A donor in an oblate valley and a magnetic field

The masses along x, y and z are 1, 1 and 0.5. In effective atomic units H = ½(p_x + A_x)² + ½(p_y + A_y)² + p_z² − 1/r, with A = 1.5(−y, x, 0) for a field B = 3. Enclose E, the lowest level with L_z = m = 0 and odd parity under z → −z, in the 3D continuum.

Bounds are rounded outwards (lower ones down, upper ones up). Gaps and percentages come from the printed numbers.

Without the attraction the spectrum starts at E₀ = 1.5, the lowest Landau level.

Lowering every inverse mass to 1 and dropping the harmonic term leaves a Coulomb level with n = 2, so E ≥ −1/(2·1·2²) ≥ −0.1250. The kinetic energy contains ½(p_x² + p_y² + p_z²) and ½p_z². Each can take part of the charge, as a Coulomb problem in 3 and 1 dimensions with n ≥ 2 and 1. Shares in the ratio 4 : 1 give E ≥ −1/10 ≥ −0.1000. From above, the trial function r e^(−λr) with nℓ = 2p has ⟨H⟩ = 0.8λ² − 0.5λ + 3.375/λ², and λ = 1.5 gives E ≤ 2.55.

To prove E ≥ ε, show that H − ε has no negative eigenvalue. For a share t of the kinetic energy, write H − ε = [t(p² + λ²)/2 − 1/r] + W. The bracket is diagonal in the Sturmians, which are Coulomb functions with the common exponent λ and ⟨1/r⟩ = 1. Its entries are tλn − 1, with n = radial nodes + ℓ + 1, so only the first few are negative. W is a sum of squares ‖Xψ‖². Projecting each Xψ on a few Sturmians can only lower it, and leaves a finite matrix (Bazley–Fox).

Take t = 1, λ = 0.34 and ε = −0.0579, so that W = 1.125(x² + y²) + 0.5p_z² + 0.0001. Drop the last term, which is positive. Let c₁ to c₈ be ψ's coefficients on (nℓ) = 2p, 3p, 4p, 4f, 5p, 5f, 6p, 6f. The bracket is nonnegative on all others, and on these it gives
  −0.32c₁² + 0.02c₂² + 0.36c₃² + 0.36c₄² + 0.7c₅² + 0.7c₆² + 1.04c₇² + 1.04c₈².
Projected on n ≤ 4, the term in x² + y² adds
  171.7(c₁ − (3/2)c₂ + (3√10/10)c₃ − (2√10/5)c₄ − (√5/10)c₅ + (√5/5)c₆)²
  + 300.5(c₂ − (3√10/5)c₃ + (8√10/35)c₄ + (3√5/5)c₅ − (22√5/35)c₆ − (2√35/35)c₇ + (6√10/35)c₈)².
The term in p_z² adds
  0.1997(c₁ + (33/74)c₂ − (8√10/185)c₃ − 0.6154c₄ − (6√5/185)c₅ − (18√5/185)c₆)²
  + 0.2274(c₂ + (7√10/55)c₃ + (2√10/165)c₄ − (4√5/55)c₅ − (12√5/55)c₆)²
  + 0.1947(c₃ + (2/21)c₄ + (√2/2)c₅ + (4√2/21)c₆)²
  + 0.09714(c₄ + (√2/4)c₆)²
  + 0.08500(c₅)²
  + 0.08500(c₆)².
The sum has the diagonal 172, 687, 1237, 432, 550, 629, 35.4, 89.4. Eliminating c₈ down to c₁ gives the pivots 89.4, 1.44, 40.2, 2.12, 24.9, 1.31, 0.965, 0.039. With no negative pivots, E ≥ −0.0579.

Now every square is projected on n ≤ N + 1 and ℓ ≤ max ℓ + 1. The upper bound is Rayleigh–Ritz's on n ≤ N, with its own λ, and both are checked in interval arithmetic.
N | max ℓ | functions | λ | t | lower | upper | gap/binding | seconds, given λ
2 | 1 | 1 | 1.7 | 0.12 | 1.14 | 2.6 | 7.5 | 0.09
3 | 2 | 2 | 2.1 | 0.08 | 1.20 | 2.4 | 6.1 | 0.09
4 | 3 | 4 | 2.6 | 0.055 | 1.231 | 1.76 | 2.7 | 0.1
6 | 5 | 9 | 2 | 0.069 | 1.255 | 1.53 | 1.4 | 0.07
8 | 7 | 16 | 2 | 0.064 | 1.275 | 1.43 | 0.79 | 0.06
11 | 10 | 30 | 2 | 0.06 | 1.289 | 1.372 | 0.42 | 0.07
15 | 14 | 56 | 2 | 0.057 | 1.2992 | 1.330 | 0.16 | 0.08
21 | 18 | 108 | 2.5 | 0.042 | 1.3028 | 1.3141 | 0.058 | 0.1
29 | 22 | 198 | 3 | 0.032 | 1.30371 | 1.3082 | 0.023 | 0.1
41 | 28 | 378 | 4 | 0.02 | 1.30402 | 1.3052 | 0.0060 | 0.4
56 | 36 | 684 | 5 | 0.013 | 1.30408 | 1.30428 | 0.0010 | 1
The binding energy obeys 0.19572 ≤ E₀ − E ≤ 0.19592, and relative gaps use its lower end. The earlier lower bounds fall short of the best upper one by 730% (heaviest mass), 717% (split charge) and 696% (the worked projection).

At N = 29 and ε = 1.30371, W = 0.484|p_x − ip_y − 1.5i(x − iy)|² + 0.036(x² + y²) + 0.984p_z² + 0.00429. Without the term in |p_x − ip_y − 1.5i(x − iy)|², the bound is 1.2965; without x² + y², the bound is 1.280; without p_z², the bound is 0.1.

Keeping only the lowest angular momenta, at N = 29 and the same λ, with t searched afresh:
max ℓ | its weight in ψ at N = 56 (uncertified) | lower | upper
1 | 0.3987 | 1.16 | 2.4
3 | 0.2811 | 1.247 | 1.73
5 | 0.1540 | 1.278 | 1.52
7 | 0.0802 | 1.288 | 1.42
9 | 0.0413 | 1.2948 | 1.371

The best Ritz function's moments (uncertified), with the first trial's in brackets, are ⟨1/r⟩ ≈ 0.348 (0.750), ⟨x² + y²⟩ ≈ 0.657 (1.33), ⟨z²⟩ ≈ 17.7 (2.00), ⟨p_x² + p_y²⟩ ≈ 1.52 (0.900) and ⟨p_z²⟩ ≈ 0.151 (1.35).

Other levels, bounded the same way:
sector | level | lower | upper | level − E ≥ | ≤
m = 0, even in z | 1 | 0.53551 | 0.53560 | −0.76877 | −0.76848
m = −1, even in z | 1 | 0.88922 | 0.88923 | −0.41506 | −0.41485
m = −1, odd in z | 1 | 1.3249 | 1.3293 | 0.0206 | 0.0253

Varying B:
B | E₀ | binding at least | at most
0.9 | 0.45 | 0.16590 | 0.16592
2.1 | 1.05 | 0.18722 | 0.18755
3 | 1.5 | 0.19572 | 0.19592
4.2 | 2.1 | 0.2000 | 0.2035